Weighted clusters for the spin-1 bilinear-biquadratic model on the hyperoctagon lattice, b = 0.2

Spins 1 sit on the infinite hyperoctagon lattice (the cubic three-coordinated net (10,3)-a). Its 3D cell has four sites (A1 to A4), and A3(0,1,0) is A3 shifted by (0,1,0) cells. Each cell's six bonds are equivalent, with J = 1: A1–A2, A1–A3(0,1,0), A1–A4(0,0,−1), A2–A3, A2–A4, A3–A4(1,0,0).
H = Σ J [Sᵢ·Sⱼ + b (Sᵢ·Sⱼ)²] counts each bond once, with b = 0.2 and ħ = 1. Bound the ground-state energy per site, e.

Bounds are rounded outwards (lower ones down, upper ones up). Unless stated otherwise, gaps and percentages come from the printed numbers.

Let c be the mean of ⟨S·S⟩ over the bonds and q that of ⟨(S·S)²⟩ over the bonds. Then e = 1.5 c + 0.3 q. One bond has S·S = −2, −1, 1 at total spin 0, 1, 2, with levels −1.2, −0.8, 1.2. Term by term, e ≥ −(3/2) × 1.2 = −1.8000.

Any state bounds e from above. These repeat a unit along the given cell vectors, perhaps with commuting or disjoint gates on top, so that interval arithmetic can evaluate them on the infinite lattice.
optimized unit | repeated by | e ≤
eight unentangled spins | (1,1,0) (1,0,1) (0,1,1) | −0.9 + 10⁻⁶
one 10-site and one 6-site cluster | (2,2,0) (1,0,1) (0,1,1) | −1.0501
one 10-site and one 6-site cluster joined by two 3-site and five 2-site gates | (2,2,0) (1,0,1) (0,1,1) | −1.1448

For Anderson's cluster bound, spread one cell's total couplings, 6 for c and 1.2 for q, over the matching terms in a cluster, to make an operator W. Averaged over its symmetry copies, ⟨W⟩ = 4e in the ground state, so e ≥ λ/4 for its lowest eigenvalue λ. The weights can be tuned, and other terms added with weights that cancel over equivalent places, since neither changes that average. These are six of 16 clusters tried with tuned weights, each the best trade-off of bound and simplicity in its size range, except V, picked as a weaker contrast:
I, A1 with its three neighbours: A1, A2, A3(0,1,0), A4(0,0,−1)
II, A1 with two of its three neighbours and two further sites: A1, A3(0,1,0), A4(0,0,−1), A2(0,1,0), A2(0,0,−1)
III, A1 with two of its three neighbours and four further sites: A1, A3(0,1,0), A4(0,0,−1), A2(0,1,0), A2(0,0,−1), A3(−1,0,−1), A4(1,1,0)
IV, A1 with its three neighbours and four further sites: A1, A2, A3(0,1,0), A4(0,0,−1), A2(0,1,0), A2(0,0,−1), A3(−1,0,−1), A4(1,1,0)
V, a bond with its four neighbours and two further sites: A1, A2, A3, A4, A3(0,1,0), A4(0,0,−1), A3(−1,0,−1), A4(1,1,0)
VI, A1 with its three neighbours and six further sites: A1, A2, A3(0,1,0), A4(0,0,−1), A3, A4, A2(0,1,0), A2(0,0,−1), A3(−1,0,−1), A4(1,1,0)

The table has certified lower bounds on e, with the number of free weights in brackets. The gap is from a row's best bound to the best trial state's energy, relative to 1.5448, that state's depth below the infinite-temperature energy 0.4.
cluster | sites | bonds | equal weights | tuned weights | added pair terms | added four-site terms | gap | seconds
I | 4 | 3 | −1.2955 | none free | none free | none free | 9.8% | <0.1
II | 5 | 4 | −1.4411 | −1.4337 (2) | −1.4336 (4) | none free | 19% | 0.2
III | 7 | 6 | −1.2757 | −1.2713 (4) | −1.2244 (10) | −1.2243 (12) | 5.1% | 0.5
IV | 8 | 7 | −1.2782 | −1.2514 (6) | −1.2141 (18) | −1.2105 (46) | 4.3% | 5
V | 8 | 7 | −1.3217 | −1.2639 (6) | −1.2375 (18) | −1.2352 (46) | 5.9% | 5
VI | 10 | 9 | −1.2564 | −1.2274 (2) | −1.2087 (6) | not run | 4.1% | 27
On VI, tuned weights close 26% of the gap from −1.2564 and added pair terms 17%. The 4 sites of I beat the 5 of II by 0.1381.

Number the sites of VI from 1 to 10. Each row's terms share its weight evenly.
for | terms | equal weight | mean in a ground state of that W | tuned weight
c | 1–2, 1–3, 1–4 | 2 | −1.135 | 3.3
c | 2–5, 2–6, 3–7, 3–10, 4–8, 4–9 | 4 | −1.366 | 2.7
q | 1–2, 1–3, 1–4 | 0.4 | 2.066 | 0.6
q | 2–5, 2–6, 3–7, 3–10, 4–8, 4–9 | 0.8 | 2.353 | 0.6
Equal weights let c be −1.366 on 2–5 but −1.135 on the equivalent 1–2. Tuning gives these two terms the weights 0.45 and 1.1, and both means become −1.260 in a mixture of the tuned W's lowest states. For total Sᶻ = 2, 3, 4, 5, 6, W's lowest levels are −4.9102, −4.9102, −4.9102, −4.1393, −3.1137, and no other sector goes below the least of them. With these rounded weights, interval Cholesky factorization proves W ≥ −4.9102, so e ≥ −1.2276. The table's −1.2274 comes from a separate certificate, with the weights tuned to seven decimals.

That optimum still tells apart operators that the lattice makes equivalent. Added terms equalize the sets (a) and (b) in turn.
set | added terms | mean just before its turn | weight
(a) | S·S on 1–5, 1–6, 1–7, 1–8, 1–9, 1–10 | 0.827 | −0.592
(a) | S·S on 2–3, 2–4, 3–4 | 0.840 | 0.036
(a) | S·S on 5–6, 7–10, 8–9 | 0.990 | 0.556
(b) | (S·S)² on 1–5, 1–6, 1–7, 1–8, 1–9, 1–10 | 1.016 | 0.377
(b) | (S·S)² on 2–3, 2–4, 3–4 | 1.015 | −0.008
(b) | (S·S)² on 5–6, 7–10, 8–9 | 1.006 | −0.369
The four earlier weights are now 3.589, 2.411, 0.787, 0.413. With this rounding, W ≥ −4.8349, so e ≥ −1.2088, a gain of 0.0188. With unrounded weights, the two steps bring 96% and 4% of the gain. The table's −1.2087 comes from a separate certificate, with the weights tuned to seven decimals.

The best lower bound is the table's entry for VI with added pair terms, whose certificate isn't printed. So −1.2087 ≤ e ≤ −1.1448, which is 0.2448 to 0.3087 below the unentangled state's −0.9. Diagonalizing 8 sites with periods (1,1,0) (1,0,1) (0,1,1) gives an uncertified −1.2533, which the lower bound rules out for the infinite lattice.
uncertified mean | optimum of cluster VI | best trial state | difference × coefficient in e
c | −1.2438 | −1.1923 | 0.0773
q | 2.1901 | 2.1454 | −0.0134
The last column adds up to 0.0639, which is cluster VI's gap.

Retuning cluster IV, without added terms, at other values of b gives these bounds, beside its uncertified means:
b | e ≥ | c | q
−0.4 | −3.3773 | −1.27 | 2.44
−0.2 | −2.6506 | −1.29 | 2.40
0 | −1.9395 | −1.29 | 2.34
0.4 | −0.5998 | −1.23 | 2.09
0.6 | −0.0958 | −0.88 | 1.36
1 | 0.6240 | −0.69 | 1.10
Used as a trial state at another b, the original ground state has energy e + (1.5 q)(b − 0.2), which can't be below that row's bound. Since e ≤ −1.1448, b = 0.4 gives q ≥ (−0.5998 + 1.1448)/0.3 ≥ 1.816 and b = −0.4 gives q ≤ (−3.3773 + 1.1448)/(−0.9) ≤ 2.481.